A correlation in the repulsive lattice gas on a three-dimensional net with coordination 5

The infinite net has sites A and B in each cell (x,y,z). The bonds are A–B, A–B(1,0,0), A–B(0,1,0), A–B(0,0,−1), A–B(1,1,−1) and their translates, where a bare letter means cell 0. Each site holds n = 0 or 1 particles. The Boltzmann weight has a factor (1/3)^(nᵢnⱼ) for each bond and 2^nᵢ for each site. Bound ⟨nᵢnⱼ⟩ on sites B and B(1,0,0), averaged over the lattice's symmetries, in any periodic Gibbs state.

Bounds are rounded outwards (lower ones down, upper ones up), and the gaps between them come from the printed numbers.

Averaging over lattice symmetries keeps a state Gibbs. In a Gibbs state any finite set of free sites has Boltzmann probabilities given its boundary (the Dobrushin–Lanford–Ruelle equations), but the boundary's distribution is unknown. So any quantity's average lies between its least and greatest conditional mean, and terms that average to zero by symmetry may be added to it first. The tables give these conditional means, with one boundary state for each distinct row of means, and in each ⟨X⟩ is the wanted average.

Let site 0 = A be free, with the boundary 1 = B, 2 = B(1,0,0), 3 = B(0,1,0), 4 = B(0,0,−1), 5 = B(1,1,−1). Take X = (n₁n₂ + n₁n₃ + n₁n₄)/3, Y = n₀ and V = n₁. By symmetry ⟨Y⟩ = ⟨V⟩.
boundary | odds 0:1 | X | Y | V | X + (11/18)(Y − V)
00000 | 1:2 | 0 | 2/3 | 0 | 11/27
00001 | 3:2 | 0 | 2/5 | 0 | 0.244
00011 | 9:2 | 0 | 2/11 | 0 | 0.111
00111 | 27:2 | 0 | 2/29 | 0 | 0.042
01111 | 81:2 | 0 | 2/83 | 0 | 0.015
10000 | 3:2 | 0 | 2/5 | 1 | −0.367
10001 | 9:2 | 0 | 2/11 | 1 | −0.500
10010 | 9:2 | 1/3 | 2/11 | 1 | −0.167
10011 | 27:2 | 1/3 | 2/29 | 1 | −0.236
10110 | 27:2 | 2/3 | 2/29 | 1 | 0.098
10111 | 81:2 | 2/3 | 2/83 | 1 | 0.070
11110 | 81:2 | 1 | 2/83 | 1 | 0.404
11111 | 243:2 | 1 | 2/245 | 1 | 0.394
X is least at 00000, 00001 and five other rows, so ⟨X⟩ ≥ 0. X + (11/18)(Y − V) is greatest at 00000, so ⟨X⟩ ≤ 11/27.

Using every such identity gives a linear program for the boundary states' probabilities. Each row below adds one set of free sites, which replaces any that it contains. Gaps are relative to |⟨nᵢnⱼ⟩|, which is 0.115 at the Monte Carlo estimate.
region added | unknowns | ⟨nᵢnⱼ⟩ ≥ | ⟨nᵢnⱼ⟩ ≤ | gap | time
each single site | 16 | 0.000 | 0.402 | 350% | 0.01 s
A, B | 46 | 0.008 | 0.254 | 214% | 0.01 s
B(1,1,−1), A | 92 | 0.013 | 0.243 | 200% | 0.03 s
B(0,0,−1), A | 180 | 0.048 | 0.214 | 144% | 0.06 s
A, B, A(0,0,1) | 1,198 | 0.078 | 0.185 | 93% | 1 s
A(1,1,−1), B(1,1,−1), A | 1,632 | 0.079 | 0.183 | 90% | 2 s

In row 4, the range is [0.000, 0.332] from one region and its own symmetries alone, [0.008, 0.254] with identities between single sites and [0.046, 0.215] with those between pairs. With the weight (1/3)^(nᵢnⱼ) changed to w^(nᵢnⱼ), row 4 gives [0.010, 0.222] at w = 1/8, [0.020, 0.218] at w = 1/5, [0.098, 0.212] at w = 1/2 and [0.175, 0.240] at w = 2/3.